Two-sided bounds on the π ionization energies of 1,8-naphthyridine

1,8-Naphthyridine, C₈H₆N₂, has the SMILES c1cnc2ncccc2c1, whose order numbers its heavy atoms. It is held planar, with these (y, z) in Å and their images under y → −y: C1 (2.40, −0.39), C2 (2.29, 1.03), N3 (1.15, 1.69), C4 (0, 0.97), C8 (−1.25, −1.13), C9 (0, −0.47). Hydrogens lie on the outer bisectors, with C–H = 1.09 Å. Ĥ is the Coulomb Hamiltonian of 8 of its 10 valence π electrons (60 electrons in all are frozen) in 8 orbitals: π₂² π₃² π₄² π₅² of Hartree–Fock (RHF) in 6-31G, and the lowest 4 of the 5 virtual π combinations closest to the STO-3G space. Its rounded integrals define a finite-basis problem, not the continuum one. Energies are in eV, with totals counted from E(RHF) = −415.159 Eh. The Fock levels are π₂ −13.31 (19% each on C2 and C6), π₃ −11.99 (18% each on C10 and C8), π₄ −9.28, π₅ −9.28, π₆ 3.60 (19% each on C10 and C8), π₇ 4.91 (23% on C4), π₈ 6.88 (16% each on C10 and C8) and π₉ 9.36 (18% each on C1 and C7). Percentages are uncertified weights of orbitals on atoms and, below, of vectors in excitations i → a of the RHF determinant (only the largest are listed).

ψ is the lowest of 900 ¹A₁ states (in C₂v). Bound the vertical ionization energies I₁ ≤ I₂ ≤ …, counted within each symmetry, to ²B₁ and ²A₂ states of C₈H₆N₂⁺ in the same orbitals, with trial spaces of up to n + 1 holes and n particles (1h, 2h1p, …) and sharp floors under higher levels. Bounds are rounded outwards. Widths are taken from the printed bounds; other table entries, intermediate steps and diagnostics use unrounded values.

As exceptions, the intervals for I + ε and comparisons between bounds come from the printed numbers. In the tables, the Ritz value θ₁ is an upper bound, and so is rounded up.

A converged Temple bound fixes ψ's energy at −2.2332. Counted from there, Ritz values θ_j are upper bounds on I_j. Let W be the Gram matrix of their residuals, with W₁₁ = σ₁². Let β_m be level m + 1, rounded down after an untimed diagonalization and proved by a Cholesky factorization, so that I_(m+1) ≥ β_m. If θ_m < β_m, the eigenvalues of the m×m matrix θ_j δ_jk − W_jk/√((β_m − θ_j)(β_m − θ_k)) are lower bounds on I₁ to I_m (Lehmann; Temple for m = 1).

²B₁ has 1176 states, beginning with 89% π₅ hole, 84% π₃ hole, 52% π₄ π₅ → π₆ and 30% π₄² → π₇, and β₁ = 11.78, β₂ = 15.18 and β₃ = 16.38. The bare π₅ hole has θ = 9.275 + 2.233, and 18% of its variance is from 2h1p terms; its largest part is 13% π₃ π₄ π₅ → π₆ π₈. At 3h2p, θ₁ = 9.561, θ₂ = 11.962, W₁₁ = 4.417, W₂₂ = 5.638 and |W₁₂| = 0.001605. Temple gives I₁ ≥ 9.561 − 4.417/(11.78 − 9.561) ≈ 7.57. For m = 2 the diagonal is 9.561 − 4.417/5.619 = 8.77 and 11.962 − 5.638/3.218 = 10.21, and the coupling 0.001605/√(5.619×3.218) = 0.000377, so I₁ ≥ 8.77 and I₂ ≥ 10.20.
space | size | ms | θ₁ | σ₁ | I₁ ≥ (m = 1) | I₁ ≥ (m = 2) | I₁ ≥ (m = 3) | I₂ without β₁
1h | 2 | 3 | 11.51 | 6.34 | −137 | −31.22 | – | [0.56, 14.23]
2h1p | 34 | 3 | 10.98 | 5.65 | −28.52 | −4.27 | – | [3.38, 13.39]
3h2p | 206 | 6 | 9.57 | 2.10 | 7.57 | 8.77 | −69.60 | [10.20, 11.97]
4h3p | 588 | 29 | 9.50 | 1.56 | 8.43 | 9.07 | 9.14 | [11.26, 11.86]
5h4p | 970 | 87 | 9.440 | 0.316 | 9.396 | 9.422 | 9.425 | [11.756, 11.789]
6h5p | 1142 | 140 | 9.4384 | 0.188 | 9.4233 | 9.4322 | 9.4333 | [11.7770, 11.7866]
At 4h3p, m = 3 is 3.0 times as tight as Temple. At 3h2p, m = 3 is 40 times looser than Temple.

²A₂ has 1176 states, beginning with 89% π₄ hole, 74% π₂ hole, 57% π₄² → π₆ and 40% π₅² → π₆, and β₁ = 12.42, β₂ = 14.80 and β₃ = 16.50. The bare π₄ hole has θ = 9.283 + 2.233, and 25% of its variance is from 2h1p terms; its largest part is 8.4% π₃ π₄ π₅ → π₇ π₈. At 3h2p, Temple gives I₁ ≥ 9.501 − 2.170²/(12.42 − 9.501) ≈ 7.88.
space | size | ms | θ₁ | σ₁ | I₁ ≥ (m = 1) | I₁ ≥ (m = 2) | I₁ ≥ (m = 3) | I₂ without β₁
1h | 2 | 2 | 11.52 | 6.49 | −35.11 | – | – | ≤ 15.55
2h1p | 34 | 2 | 10.76 | 5.47 | −7.22 | −26.29 | −599 | [3.37, 14.01]
3h2p | 206 | 5 | 9.51 | 2.17 | 7.88 | 8.60 | −8.63 | [9.31, 12.67]
4h3p | 588 | 24 | 9.42 | 1.44 | 8.73 | 9.03 | 9.12 | [11.83, 12.50]
5h4p | 970 | 88 | 9.370 | 0.330 | 9.334 | 9.349 | 9.354 | [12.381, 12.426]
6h5p | 1142 | 140 | 9.3684 | 0.165 | 9.3594 | 9.3633 | 9.3645 | [12.411, 12.423]
At 6h5p, m = 3 is 2.3 times as tight as Temple. At 3h2p, m = 3 is 11 times looser than Temple.

The best bounds, including those from β, compare with Koopmans' theorem (ε is the Fock level, as rounded) as follows, for the distinct tabulated levels enclosed to within 2 eV:
state | largest part | I | width/I | Koopmans' −ε | I + ε
1 ²A₂ | 89% π₄ hole | [9.3645, 9.3684] | 0.042% | 9.28 | [0.0845, 0.0884]
1 ²B₁ | 89% π₅ hole | [9.4333, 9.4384] | 0.054% | 9.28 | [0.1533, 0.1584]
2 ²B₁ | 84% π₃ hole | [11.78, 11.7866] | 0.056% | 11.99 | [−0.2100, −0.2034]
2 ²A₂ | 74% π₂ hole | [12.42, 12.423] | 0.024% | 13.31 | [−0.890, −0.887]